Free energy of the hard-core lattice gas on the square lattice with two types of bond

The infinite square lattice has sites A and B in each cell (x,y). With a bare letter meaning cell 0, the bonds of type 1 are the translates of A–B, A–B(−1,0) and A–B(0,−1); those of type 2 are the translates of A–B(−1,−1). Each site holds n = 0 or 1 particles. The Boltzmann weight has a factor (1 − nᵢnⱼ) for each bond of type 1, (3/4)^(nᵢnⱼ) for each bond of type 2 and 4^nᵢ for each site. Z sums these weights on a box of N sites with free boundaries. Bound p = lim (ln Z)/N, which is −βf per site.

Bounds are rounded outwards (lower ones down, upper ones up). Gaps and percentages come from the printed numbers.

Give the states 0, 1 independent probabilities (1, 0) on A; (1/5, 4/5) on B, which breaks no exclusion. By Gibbs–Bogoliubov, p is at least any state's entropy plus its mean log weight, here 0.2502 + (2/5) ln 4, so p ≥ 0.8047.

Order the sites by y, then x, then letter, and write the weight as a product of one factor W per site, which depends on that site and on a few earlier ones, its shield. Summing over the last site turns its W into a number R(shield), and so on backwards, so each site multiplies Z by between min R and max R. Moving a positive factor from some sites in one W to their translates in another leaves p unchanged, and can make R more even. Each site is numbered 0, and its shield 1, 2, … is the first k of its list, but always includes those before the semicolon, with which it interacts.
A: B(−1,0), B(0,−1), B(−1,−1); B(1,−1), B(2,−1), B(−2,0), B(3,−1), B(−3,0), B(4,−1), B(−4,0), B(5,−1)
B: A; B(1,−1), B(−1,0), B(0,−1), B(2,−1), B(−2,0), B(3,−1), B(−3,0), B(4,−1), B(−4,0), B(5,−1)
States that break an exclusion within the shield cannot occur, and are left out.

With nothing moved, only the sites that interact with site 0 matter.
A: W = (1 − n₀n₁)(1 − n₀n₂) · (3/4)^(n₀n₃) · 4^n₀, so R(000) = 1 + 4 = 5, R(001) = 1 + 3 = 4, and otherwise R = 1.
B: W = (1 − n₀n₁) · 4^n₀, so R(0) = 1 + 4 = 5, R(1) = 1.
Hence 1 × 1 ≤ e^(2p) ≤ 5 × 5, and 0.000 ≤ p ≤ 1.610.

At k = 1, move factors from 1 of A to 0 of B; 2 of A to 0 of B and 1 of B to 0 of A.
A: W = (1 − n₀n₁)(1 − n₀n₂) · (3/4)^(n₀n₃) · 4^n₀ · (8/5)^(n₁ + n₂) · (7/18)^n₀, so R(000) = 1 + 14/9 = 23/9, R(001) = 1 + 7/6 = 13/6, R(110) = R(111) = 64/25, and otherwise R = 8/5.
B: W = (1 − n₀n₁) · 4^n₀ · (5/8)^(2n₀) · (18/7)^n₁, so R(0) = 1 + 25/16 = 41/16, R(1) = 18/7.
Hence 8/5 × 41/16 ≤ e^(2p) ≤ 64/25 × 18/7, and 0.705 ≤ p ≤ 0.943.

At k = 2, move factors from 1 of A to 0 of B; 2 of A to 0 of B; 1 of B to 0 of A; 2 of B to 0 of B and 1,2 of A to 0,2 of B.
A: W = (1 − n₀n₁)(1 − n₀n₂) · (3/4)^(n₀n₃) · 4^n₀ · (30/13)^(n₁ + n₂) · (7/16)^n₀ · (16/31)^(n₁n₂), so R(000) = 1 + 1.750 = 2.750, R(001) = 1 + 1.313 = 2.313, R(110) = R(111) = 2.749, and otherwise R = 2.308.
B: W = (1 − n₀n₁) · 4^n₀ · (13/30)^(2n₀) · (16/7)^n₁ · (41/34)^(n₀ − n₂) · (31/16)^(n₀n₂), so R(00) = 1 + 0.906 = 1.906, R(01) = 0.8293 + 1.4553 ≈ 2.285, R(10) = 2.286, R(11) = 1.895.
Hence, rounding outwards, 2.307 × 1.895 ≤ e^(2p) ≤ 2.750 × 2.286, and 0.737 ≤ p ≤ 0.920.

Next, arbitrary moved factors are optimized for each side separately, the lower one by a local search. The upper bound is then the Markov entropy decomposition, which replaces the entropy per site by that of a site given its shield. Gaps are relative to Δ ≈ 0.838, the midpoint of the best bounds.
k | shield states | p ≥ | p ≤ | gap/Δ | time
1 | 10 | 0.804 | 0.941 | 16% | 0.1 s
2 | 12 | 0.820 | 0.871 | 6.1% | 0.1 s
3 | 14 | 0.821 | 0.871 | 6.0% | 0.1 s
4 | 26 | 0.829 | 0.865 | 4.3% | 0.1 s
5 | 52 | 0.832 | 0.849 | 2.0% | 0.2 s
7 | 208 | 0.8350 | 0.8429 | 0.94% | 0.2 s
9 | 832 | 0.8365 | 0.8406 | 0.49% | 1 s
11 | 3,328 | 0.8373 | 0.8396 | 0.27% | 33 s

Adding B(1,−1) for B at k = 2 divides the gap by 2.7, while adding B(−1,0) for B at k = 3 removes 2.0% of it. The table's lower bounds first beat the product state's at k = 2. The Bethe approximation, 0.8262, lies 1.3% of Δ below the best lower bound. At k = 7, the upper bound is 1.610 with nothing moved, 0.9407 with one-site factors, 0.8611 with pairs, 0.8446 with triples, 0.8430 with four-site factors and 0.8429 with all.

The local distribution that attains the k = 11 upper bound has, uncertified, ⟨nᵢnⱼ⟩ = 0.045 on type 2 and ⟨nᵢ⟩ = 0.354, against 0 and 0.400 in the product state. With the weight 4^(nᵢ) changed to w^(nᵢ), the bounds on p are these.
w | product state ≥ | k = 7 ≥ | k = 7 ≤
5/3 | 0.490 | 0.5621 | 0.5633
5/2 | 0.626 | 0.6814 | 0.6844
3 | 0.693 | 0.7389 | 0.7436
4 | 0.804 | 0.8350 | 0.8429
5 | 0.895 | 0.9155 | 0.9253
6 | 0.972 | 0.9860 | 0.9960
10 | 1.198 | 1.2031 | 1.2093